Seven quantum particles joined as a network of 14 bonds: bounds from springs

Seven distinguishable particles of mass 1, except that numbers 6 and 7 have mass 10, move in the one-dimensional continuum at zero total momentum. They are bonded along 15, 16, 17, 23, 26, 27, 34, 35, 45, 46, 47, 56, 57, 67, and H = Σpᵢ²/2mᵢ + Σ_bonds v(r), with ħ = 1. Bound the ground-state energy E for v = ln r and v = r⁶.

Bounds are rounded outwards (lower ones down, upper ones up), and the constants in their formulas in the safe direction. Percentages come from the printed numbers.

If the kinetic energy is at least Σap², with each p conjugate to its bond, then E is at least the sum of the lowest levels e(a) of ap² + v. The naive split divides each particle's 1/2m equally among its bonds. Any springs kr²/2 on the bonds give a split that wastes nothing: if their ground state has ⟨r²⟩ = (1/2)D on a bond, then a = kD²/2 and p = Σₗ⟨rₗ·r⟩pₗ/⟨r²⟩ (optimized Hall–Post). In the tables D, a and e are rounded down in turn, and sums count each bond of a row. For k = 1 the normal modes' z = ω² solve (5z − 3)(5z⁵ − 92z⁴ + 647z³ − 2165z² + 3433z − 2050) = 0, and are 0.600, 1.60, 2.67, 3.32, 4.84, 5.96, so Σω = ΣD ≈ 10.14.
bonds | naive a | D | a
15 | 1/6 + 1/10 = 4/15 | 0.9330 | 0.4352
16, 17 | 1/6 + 1/100 = 53/300 | 0.6780 | 0.2298
23 | 1/6 + 1/6 = 1/3 | 1.0334 | 0.5339
26, 27 | 1/6 + 1/100 = 53/300 | 0.6917 | 0.2392
34 | 1/6 + 1/8 = 7/24 | 0.9715 | 0.4719
35 | 1/6 + 1/10 = 4/15 | 0.9471 | 0.4484
45 | 1/8 + 1/10 = 9/40 | 0.8642 | 0.3734
46, 47 | 1/8 + 1/100 = 27/200 | 0.6229 | 0.1940
56, 57 | 1/10 + 1/100 = 11/100 | 0.5731 | 0.1642
67 | 1/100 + 1/100 = 1/50 | 0.2581 | 0.0333

For v = ln r, scaling gives e(a) ≥ −0.529838 + (ln a)/2. The best springs obey k ∝ 1/D, solved by iteration (0.06 s) and rounded.
bond | naive e | e at k = 1 | tuned k | D | a | e
15 | −1.1908 | −0.9459 | 0.18 | 1.9405 | 0.3388 | −1.0711
16 (×2) | −1.3966 | −1.2652 | 0.27 | 1.3199 | 0.2351 | −1.2538
23 | −1.0792 | −0.8437 | 0.14 | 2.5098 | 0.4409 | −0.9394
26 (×2) | −1.3966 | −1.2451 | 0.25 | 1.4097 | 0.2484 | −1.2262
34 | −1.1460 | −0.9054 | 0.15 | 2.3264 | 0.4059 | −0.9807
35 | −1.1908 | −0.9309 | 0.16 | 2.2524 | 0.4058 | −0.9808
45 | −1.2757 | −1.0224 | 0.2 | 1.7889 | 0.3200 | −1.0996
46 (×2) | −1.5311 | −1.3498 | 0.3 | 1.1918 | 0.2130 | −1.3031
56 (×2) | −1.6335 | −1.4332 | 0.33 | 1.0818 | 0.1930 | −1.3524
67 | −2.4859 | −2.2310 | 1 | 0.3563 | 0.0634 | −1.9090
Summing over bonds gives E ≥ −20.2840 (naive), −17.4659 (k = 1) and −17.2516 (tuned k). Parabolas α + 31.7 kr²/2 that touch v lie above it, so envelope theory gives Σα + (1/2)Σω ≤ −21.6759 + 2.4855 × √31.7, and E ≤ −7.6818. A Gaussian with variances sD has ⟨H⟩ ≤ 0.62138/s + 7 ln s − 6.6226, so E ≤ −16.5746 at s = 0.0888. Write it as exp(−ρ²/4s). Any function of this hyperradius ρ sees at most −0.41426∇² + 14 ln ρ − 17.934 in 6 dimensions, the operator that reproduces those terms, so E ≤ −16.7550.
Thus −17.2516 ≤ E ≤ −16.7550. Relative to ⟨T⟩ = 7, the three splits fall short by 50%, 10% and 7.1%, and the envelope misses by 130%. Tuning the springs closes 30% of the gap left at k = 1.

For v = r⁶, scaling gives e(a) ≥ 1.1448 a^(3/4). The best springs obey k ∝ D², solved by iteration (0.07 s) and rounded.
bond | naive e | e at k = 1 | tuned k | D | a | e
15 | 0.4248 | 0.6134 | 0.94 | 1.0806 | 0.5488 | 0.7299
16 (×2) | 0.3119 | 0.3799 | 0.59 | 0.8566 | 0.2164 | 0.3632
23 | 0.5022 | 0.7150 | 1 | 1.1136 | 0.6200 | 0.7998
26 (×2) | 0.3119 | 0.3915 | 0.6 | 0.8643 | 0.2241 | 0.3728
34 | 0.4543 | 0.6518 | 0.91 | 1.0662 | 0.5172 | 0.6981
35 | 0.4248 | 0.6273 | 0.88 | 1.0435 | 0.4791 | 0.6592
45 | 0.3739 | 0.5468 | 0.84 | 1.0188 | 0.4359 | 0.6141
46 (×2) | 0.2549 | 0.3346 | 0.52 | 0.8055 | 0.1686 | 0.3012
56 (×2) | 0.2186 | 0.2952 | 0.45 | 0.7456 | 0.1250 | 0.2406
67 | 0.0608 | 0.0892 | 0.13 | 0.4065 | 0.0107 | 0.0380
Summing over bonds gives E ≥ 4.4354 (naive), 6.0459 (k = 1) and 6.0947 (tuned k). Parabolas α + 1.37 kr²/2 that touch v lie below it, so envelope theory gives Σα + (1/2)Σω ≥ −1.6609 + 4.2417 × √1.37, and E ≥ 3.3038. A Gaussian with variances sD has ⟨H⟩ ≤ 1.0605/s + 158.10 s³, so E ≤ 6.5027 at s = 0.217. Functions of its hyperradius see at most −0.70700∇² + 0.32938 ρ⁶ in 6 dimensions, so E ≤ 6.3212.
Thus 6.0947 ≤ E ≤ 6.3212. Relative to the best upper bound, the three splits fall short by 30%, 4.4% and 3.6%, and the envelope misses by 48%. Tuning the springs closes 18% of the gap left at k = 1.